Ground-state bootstrap of a circuit of six Josephson junctions on three islands

Superconducting islands 1, 2 and 3 and the ground, 0, are joined by the junctions 1–0, 1–2 (two pairs at a time, flux phase π), 1–3 (flux phase π), 2–0, 2–3 (two pairs at a time, flux phase π) and 3–0 (area 0.5). A junction of the default area, 1, has capacitance C and Josephson energy 4, in units of e²/2C. A further capacitance C joins 3–0. H = 4nᵀc⁻¹n + V, where c is the capacitance matrix in units of C, nⱼ = −i ∂/∂φⱼ counts Cooper pairs, with no cut-off, and
  V = −4 cos φ₁ − 4 cos φ₂ − 2 cos φ₃ + 4 cos(φ₁ − φ₃) + 4 cos(2φ₁ − 2φ₂) + 4 cos(2φ₂ − 2φ₃).
Bound the ground energy E₀ on both sides.

Bounds are rounded outwards (lower ones down, upper ones up). Gaps and growth factors come from the printed numbers.

Here c = [3, −1, −1; −1, 3, −1; −1, −1, 3.5], so the charging energy is 1.9n₁² + 1.8n₁n₂ + 1.6n₁n₃ + 1.9n₂² + 1.6n₂n₃ + 1.6n₃². The ground state is invariant under (φ₁, φ₂, φ₃) → (−φ₁, −φ₂, −φ₃). For an angle θ, write i[H, θ] = 2κm with [θ, m] = i, and V′ = i[m, V]. The stationarity of m sin tθ is the recursion 2κt⟨m cos tθ m⟩ = ⟨V′ sin tθ⟩ − ½κt³⟨cos tθ⟩. For instance, at t = 1:
  θ = 2φ₁ − 2φ₂: κ = 8, m = 0.25n₁ − 0.25n₂, V′ = sin φ₁ − sin φ₂ − sin(φ₁ − φ₃) − 4 sin(2φ₁ − 2φ₂) + 2 sin(2φ₂ − 2φ₃)
    ⟨m cos θ m⟩ = (−4 + ⟨cos(2φ₁ − φ₂)⟩ + ⟨cos(φ₁ − 2φ₂)⟩ − 2⟨cos(2φ₁ − 2φ₃)⟩ − 8⟨cos(2φ₁ − 2φ₂)⟩ − ⟨cos(φ₁ − 2φ₂ + φ₃)⟩ − ⟨cos(3φ₁ − 2φ₂)⟩ − ⟨cos(2φ₁ − 3φ₂)⟩ + ⟨cos(3φ₁ − 2φ₂ − φ₃)⟩ + 4⟨cos(4φ₁ − 4φ₂)⟩ + 2⟨cos(2φ₁ − 4φ₂ + 2φ₃)⟩)/32
  θ = φ₁: κ = 1.9, m = (19n₁ + 9n₂ + 8n₃)/19, V′ = (76 sin φ₁ + 36 sin φ₂ + 16 sin φ₃ − 44 sin(φ₁ − φ₃) − 80 sin(2φ₁ − 2φ₂) − 8 sin(2φ₂ − 2φ₃))/19
    ⟨m cos θ m⟩ = (760 − 361⟨cos φ₁⟩ − 440⟨cos φ₃⟩ − 760⟨cos 2φ₁⟩ − 360⟨cos(φ₁ + φ₂)⟩ − 160⟨cos(φ₁ + φ₃)⟩ + 160⟨cos(φ₁ − φ₃)⟩ + 360⟨cos(φ₁ − φ₂)⟩ + 440⟨cos(2φ₁ − φ₃)⟩ − 800⟨cos(φ₁ − 2φ₂)⟩ + 800⟨cos(3φ₁ − 2φ₂)⟩ + 80⟨cos(φ₁ + 2φ₂ − 2φ₃)⟩ − 80⟨cos(φ₁ − 2φ₂ + 2φ₃)⟩)/1444

For a real periodic F, H is the local energy ε = (H exp F)/exp F plus a positive form in the operators ∂ⱼ − ∂ⱼF. Take
  F = 0.6 cos φ₁ + 0.6 cos φ₂ + 0.3 cos φ₃ − 0.8 cos(φ₁ − φ₃) − 0.3 cos(2φ₁ − 2φ₂) − 0.3 cos(2φ₂ − 2φ₃)
  ∂₁F = −0.6 sin φ₁ + 0.8 sin(φ₁ − φ₃) + 0.6 sin(2φ₁ − 2φ₂)
  ∂₂F = −0.6 sin φ₂ − 0.6 sin(2φ₁ − 2φ₂) + 0.6 sin(2φ₂ − 2φ₃)
  ∂₃F = −0.3 sin φ₃ − 0.8 sin(φ₁ − φ₃) − 0.6 sin(2φ₂ − 2φ₃)
  ε = −2.066 − 2.668 cos φ₁ − 2.86 cos φ₂ − 0.992 cos φ₃ + 0.342 cos 2φ₁ + 0.324 cos(φ₁ + φ₂) + 0.144 cos(φ₁ + φ₃) + 2.336 cos(φ₁ − φ₃) − 0.324 cos(φ₁ − φ₂) + 0.342 cos 2φ₂ + 0.144 cos(φ₂ + φ₃) − 0.144 cos(φ₂ − φ₃) + 0.072 cos 2φ₃ − 0.528 cos(2φ₁ − φ₃) + 0.36 cos(2φ₁ − φ₂) − 0.048 cos(φ₁ + φ₂ − φ₃) − 0.192 cos(φ₁ − 2φ₃) + 0.048 cos(φ₁ − φ₂ − φ₃) + 0.36 cos(φ₁ − 2φ₂) + 0.144 cos(2φ₂ − φ₃) + 0.396 cos(φ₂ − 2φ₃) + 0.248 cos(2φ₁ − 2φ₃) + 1.6 cos(2φ₁ − 2φ₂) − 0.912 cos(φ₁ − 2φ₂ + φ₃) + 1.72 cos(2φ₂ − 2φ₃) − 0.36 cos(3φ₁ − 2φ₂) − 0.36 cos(2φ₁ − 3φ₂) − 0.036 cos(φ₁ + 2φ₂ − 2φ₃) + 0.036 cos(φ₁ − 2φ₂ + 2φ₃) − 0.396 cos(3φ₂ − 2φ₃) − 0.144 cos(2φ₂ − 3φ₃) + 0.48 cos(3φ₁ − 2φ₂ − φ₃) + 0.432 cos(φ₁ + 2φ₂ − 3φ₃) + 0.36 cos(4φ₁ − 4φ₂) + 0.36 cos(2φ₁ − 4φ₂ + 2φ₃) + 0.342 cos(4φ₂ − 4φ₃)
A sum of squares proves ε ≥ −10.1, so E₀ ≥ −10.1.

At level L, an operator O combines products of up to L of V's exponentials, and of up to L − 1 with one nⱼ. Every state has ⟨O†O⟩ ≥ 0, and the ground state is stationary and has ⟨O†[H, O]⟩ ≥ 0 too. The least and greatest ⟨H⟩ that they allow bound E₀, by exactly checked semidefinite duals. The gap is from the lower bound to the best trial energy, relative to the energy gained from V, −E₀ ≈ 7.89.

L | operators | lower, from ⟨O†O⟩ alone | lower | upper | gap | seconds
1 | 16 | −9.78 | −9.52 | none | 0.21 | 0.09
2 | 114 | −7.984 | −7.930 | −2.84 | 0.0051 | 120

Trial states give E₀ ≤ −5.42 (a product state) and E₀ ≤ −7.890 (all |nⱼ| ≤ 9). With constraints left out at level 2:

restriction | lower | distance from the best trial energy grows by
only multiples of one term's angle | −8.06 | ×4.3
no new operator uses φ₁ | −7.954 | ×1.6
no new operator uses 2φ₂ − 2φ₃ | −8.03 | ×3.5

The constraints bound other means too. The last two columns are uncertified.

mean of | certified at level 2, with ⟨H⟩ ≤ the trial energy | an optimum of ⟨O†O⟩ ≥ 0 at level 1 | product state
cos φ₁ | [0.413, 0.467] | 0.79 | 0.52
cos(2φ₁ − 2φ₂) | [−0.523, −0.473] | −0.63 | −0.21

The harmonic approximation min V + ½Σω, with min V ≈ −16.814 and ω ≈ 3.26, 6.87, 9.90, gives −6.799, which is provably too high.